Quantum bond vibrations in a C₁₄H₁₂ skeleton with one four-membered ring and one eight-membered ring

In a Su–Schrieffer–Heeger model without Coulomb terms, 14 π electrons in all, each of spin ½, move on 14 carbon atoms, bonded along 1–2–3–4–5–6–7–8–9–10–11–12–13–14–5, 9–12. The one-electron matrix h has −t on each of the 15 bonds, and each t is the coordinate of its own untruncated oscillator, with the potential (t − 1)²/κ and the quantum ω. In units of an unstrained bond's hopping, κ = 1 and ω = 0.1. Enclose the ground energy E, counted from the free oscillators' zero-point energy.

Bounds are rounded outwards (lower ones down, upper ones up), and both terms of a bond's energy are rounded so as to lower it. The tables' gaps come from the printed numbers.

At t = 1, det(x + h) = x¹⁴ − 15x¹² + 84x¹⁰ − 220x⁸ + 275x⁶ − 147x⁴ + 27x² − 1. The occupied Hückel levels are −2.352, −1.995, −1.541, −1.445, −0.847, −0.511, −0.221, which give −17.824. A Lewis structure that doubles 1–2, 3–4, 5–14, 6–7, 8–9, 10–11, 12–13, at t = 2, gives E ≤ −7·3 = −21.

At any geometry the electrons' energy is at least −tr|X|, with X = h − μ, and tr|X| ≤ tr(A + XA⁻¹X)/2 for every matrix A > 0. That is quadratic in the t's, so H lies above a set of softened harmonic oscillators. For μ = 0 and a diagonal A, each atom adds −A/2. A bond gains −ct², with c the mean of 1/A on its two atoms, and its ground energy is −c/(1 − κc) + (ω/2)(√(1 − κc) − 1).
A = 2.5, as in McClelland's bound, gives E ≥ −14·1.25 − 15(0.6667 + 0.0113) = −27.67. Better, take A = 1.9 on the one atom with one bond, 2.4 on the ten atoms with two bonds and 2.8 on the three atoms with three bonds:
one bond of type 1–2: c = 215/456, 1 − κc = 241/456, energy −0.8922 − 0.0137
six bonds of type 2–2: c = 5/12, 1 − κc = 7/12, energy −0.7143 − 0.0119
seven bonds of type 2–3: c = 65/168, 1 − κc = 103/168, energy −0.6311 − 0.0109
one bond of type 3–3: c = 5/14, 1 − κc = 9/14, energy −0.5556 − 0.01
So E ≥ −(1·1.9 + 10·2.4 + 3·2.8)/2 − 1·0.9059 − 6·0.7262 − 7·0.642 − 1·0.5656 = −27.4727.

From above, relaxing the bonds to t = 1 + κp, with p the bond order, moves the levels to −3.60, −3.10, −2.55, −2.41, −1.50, −1.05, −0.65, at an elastic cost of 6.051. From the unrounded levels, that determinant gives E ≤ −23.663, and mixing in states with one phonon and one electron–hole pair gives E ≤ −23.725 (30 ms). The unrounded levels' HOMO–LUMO gap goes from 0.442 to 1.294. The tables give upper minus lower bound relative to the upper bound's gain over Hückel, here 5.901. The choice A = |X|, with μ at the Fermi level, makes the inequality exact at one geometry. At the relaxed one its diagonal is 1.80, 2.28, 2.11, 2.14, 2.40, 2.09, 2.13, 2.11, 2.28, 1.98, 2.00, 2.24, 2.13, 2.01. The first two rows are worked above, and the last bound is a separate certificate with a full matrix A.
A | E ≥ | gap
a number | −27.67 | 67%
by number of bonds | −27.4727 | 64%
|X| with every t ≈ 1.59 | no bound: the oscillators are unstable | undefined
|X| at the relaxed geometry | no bound: the oscillators are unstable | undefined
optimized (30 ms) | −23.992 | 4.5%

The optimized A leaves frequencies of 0.15, 0.34, 0.41, 0.48, 0.50, 0.54, 0.56, 0.58, 0.62, 0.68, 0.71, 0.75, 0.76, 0.78, 0.81 times ω. Against the determinant it loses 0.329, 3.7% of that in the potential's minimum and 96.3% in zero-point energy, while the phonon admixture gains 0.062. Uncertified:
bonds | Hückel p | relaxed t | mean t in the lower bound
1–2 | 0.87 | 1.93 | 1.92
2–3 | 0.49 | 1.36 | 1.37
3–4 | 0.77 | 1.87 | 1.84
4–5 | 0.48 | 1.37 | 1.40
5–6 | 0.49 | 1.39 | 1.44
5–14 | 0.63 | 1.76 | 1.68
6–7 | 0.74 | 1.84 | 1.78
7–8 | 0.54 | 1.41 | 1.47
8–9 | 0.73 | 1.83 | 1.77
9–10 | 0.57 | 1.45 | 1.45
9–12 | 0.17 | 1.11 | 1.14
10–11 | 0.57 | 1.76 | 1.72
11–12 | 0.58 | 1.46 | 1.48
12–13 | 0.70 | 1.81 | 1.73
13–14 | 0.59 | 1.46 | 1.53

one change | range of relaxed t | E ≥, relaxed A | E ≥, optimized A | E ≤ | gap
ω = 0.03 | as above | unstable | −23.766 | −23.682 | 1.4%
ω = 0.3 | as above | unstable | −24.594 | −23.832 | 13%
ω = 0.5 | as above | unstable | −25.148 | −23.924 | 20%
ω = 1 | as above | unstable | −26.402 | −24.108 | 37%
κ = 0.1 | 1.02 to 1.09 | −18.443 | −18.442 | −18.403 | 6.7%
κ = 0.2 | 1.03 to 1.18 | −19.059 | −19.057 | −18.984 | 6.3%
κ = 0.3 | 1.04 to 1.27 | −19.674 | −19.671 | −19.567 | 6.0%
κ = 1.2 | 1.14 to 2.13 | unstable | −25.249 | −24.950 | 4.2%
κ = 1.5 | 1.20 to 2.43 | unstable | −27.158 | −26.827 | 3.7%